Replacing the long-range repulsion in a C₁₂H₁₂ hydrocarbon with one octagon by a short-range lower bound

The molecule is C₁₂H₁₂, with the SMILES C=CC1=CC=C(C=C)C=CC=C1. Its 12 carbons, numbered in that order, have one π orbital each, and the 12 bonds are 1–2–…–8, 9–10–11–12, 3–12 and 6–9. The Hamiltonian is H = −Σ tᵢⱼhᵢⱼ + U Σ nᵢ↑nᵢ↓ + Σ Vᵢⱼ(nᵢ − 1)(nⱼ − 1), where hᵢⱼ = Σσ (c†ᵢσ cⱼσ + h.c.) hops along a bond. The hopping tᵢⱼ is 2.6 eV on 1–2 and 7–8, 2.2 eV on 2–3 and 6–7, and 2.4 eV on the other bonds, with U = 11.26 eV. The geometry is idealized as flat, with bonds of 1.4 Å, regular rings, radial bonds from the rings and 120° angles in the chains; 1–2–3–4 and 5–6–7–8 are trans. The last sum has each pair of atoms once. At r Å apart, Vᵢⱼ is Ohno's form U/√(1 + (Ur/14.4)²) rounded to 0.01 eV, which at the shortest distances gives 7.59 eV at 1.40 Å, 5.42 eV at 2.33 Å and 5.25 eV at 2.425 Å.

E₀ is the lowest energy of this finite Pariser–Parr–Pople model with 12 π electrons. How much of the repulsion can a short-range model keep, while staying below it as an operator?

Bounds are rounded outwards (lower ones down, upper ones up), and the uniform repulsion W is rounded down. Errors come from the printed numbers.

Up to one-body terms the repulsion is ½Σᵢⱼ Vᵢⱼnᵢnⱼ, with Vᵢᵢ = U. Its rows for inequivalent atoms are:
atom 1: 11.26, 7.59, 5.25, 3.74, 2.81, 2.43, 1.99, 1.74, 2.39, 2.68, 3.45, 4.91
atom 2: 7.59, 11.26, 7.59, 5.42, 3.67, 2.95, 2.36, 1.99, 2.76, 2.95, 3.67, 5.42
atom 3: 5.25, 7.59, 11.26, 7.59, 4.99, 3.98, 2.95, 2.43, 3.72, 3.98, 4.99, 7.59
atom 4: 3.74, 5.42, 7.59, 11.26, 7.59, 4.99, 3.67, 2.81, 3.98, 3.72, 3.98, 4.99
atom 9: 2.39, 2.76, 3.72, 3.98, 4.99, 7.59, 5.42, 4.91, 11.26, 7.59, 4.99, 3.98
atom 10: 2.68, 2.95, 3.98, 3.72, 3.98, 4.99, 3.67, 3.45, 7.59, 11.26, 7.59, 4.99

Put xᵢ = nᵢ − 1, so that Σxᵢ = 0; all eigenvalues below are on such neutral vectors. If V − W is positive semidefinite on them, dropping ½x·(V − W)x can only lower the energy. This is Onsager's argument, and it leaves the repulsion W and a one-body potential. The simpler model's ground state, tried in the full H, also gives an upper bound. A uniform on-site W can be as large as V's least eigenvalue, 1.713 eV, whose charge pattern is (0.08, −0.16, 0.42, −0.32, 0.32, −0.42, 0.16, −0.08, 0.33, −0.29, 0.29, −0.33). With W = 1.71 eV, the dropped term's mean in H's numerical ground state is spread over V's eigenvectors as follows.

eigenvalue v | ⟨x²⟩ along it | ½(v − 1.71)⟨x²⟩
1.713 | 0.6556 | 0.001
2.056 | 0.6013 | 0.104
2.391 | 0.5539 | 0.189
2.904 | 0.5876 | 0.351
3.464 | 0.5422 | 0.476
4.820 | 0.3469 | 0.539
5.345 | 0.3846 | 0.699
7.431 | 0.1542 | 0.441
10.500 | 0.1085 | 0.477
13.566 | 0.1012 | 0.600
20.536 | 0.0568 | 0.535

A small semidefinite program then chooses, for each of three ranges, a W that is positive semidefinite on neutral vectors and makes that mean nearly least, and V − W ⪰ 0 is checked exactly after rounding. The table has one entry of each symmetry class where some W isn't 0.

atom or pair | V | W on-site | W up to one bond | W up to two bonds
1 | 11.26 | 3.87 | 6.56 | 6.57
2 | 11.26 | 2.46 | 4.78 | 5.90
3 | 11.26 | 0.14 | 3.76 | 5.38
4 | 11.26 | 2.58 | 4.54 | 5.84
9 | 11.26 | 1.88 | 4.66 | 5.08
10 | 11.26 | 1.88 | 5.03 | 6.80
1–2 | 7.59 | 0 | 2.48 | 2.74
2–3 | 7.59 | 0 | 1.08 | 2.32
3–4 | 7.59 | 0 | 1.06 | 2.34
3–12 | 7.59 | 0 | 1.38 | 1.86
4–5 | 7.59 | 0 | 2.00 | 2.53
9–10 | 7.59 | 0 | 1.84 | 2.60
10–11 | 7.59 | 0 | 1.88 | 3.34
1–3 | 5.25 | 0 | 0 | 0.47
2–4 | 5.42 | 0 | 0 | 0.95
2–12 | 5.42 | 0 | 0 | 0.27
3–5 | 4.99 | 0 | 0 | 0.47
3–11 | 4.99 | 0 | 0 | 0.40
4–12 | 4.99 | 0 | 0 | 0.18
9–11 | 4.99 | 0 | 0 | 0.67

Each interacting model's energy is certified by Barta's inequality in Lieb's cone of spin-reflection-positive states, in about 6.3 s. The best determinant found, which breaks spin symmetry with |n↑ − n↓| up to 0.46, gives −24.050 eV, which is 1.563 eV above the last row's upper bound. Errors are measured from that bound, as shares of this correlation energy.

W | largest eigenvalue of V − W | dropped term's mean in H's state | Σ⟨nᵢ↑nᵢ↓⟩ in the simpler model | E₀ ≥ | E₀ ≤ | lower bound's error
none (Hartree) | 20.54 | 7.910 | degenerate | −35.545 | – | 635%
uniform on-site | 18.83 | 4.412 | 2.54 | −30.896 | −24.403 | 338%
on-site | 18.41 | 3.597 | 2.43 | −29.963 | −24.569 | 278%
up to one bond | 12.85 | 1.484 | 2.21 | −27.236 | −25.444 | 104%
up to two bonds | 10.30 | 0.707 | 2.13 | −26.367 | −25.556 | 48%
all of V | 0.00 | 0.000 | 2.05 | −25.614 | −25.613 | –

Cutting V off in the fluctuations x, while keeping the one-body potential, isn't safe. Taking U alone or U and the bonds' Vᵢⱼ as W leaves least eigenvalues of −9.55 and −11.23 eV in V − W, and gives energies of about −14.986 and −35.827 eV, the first of which is above E₀.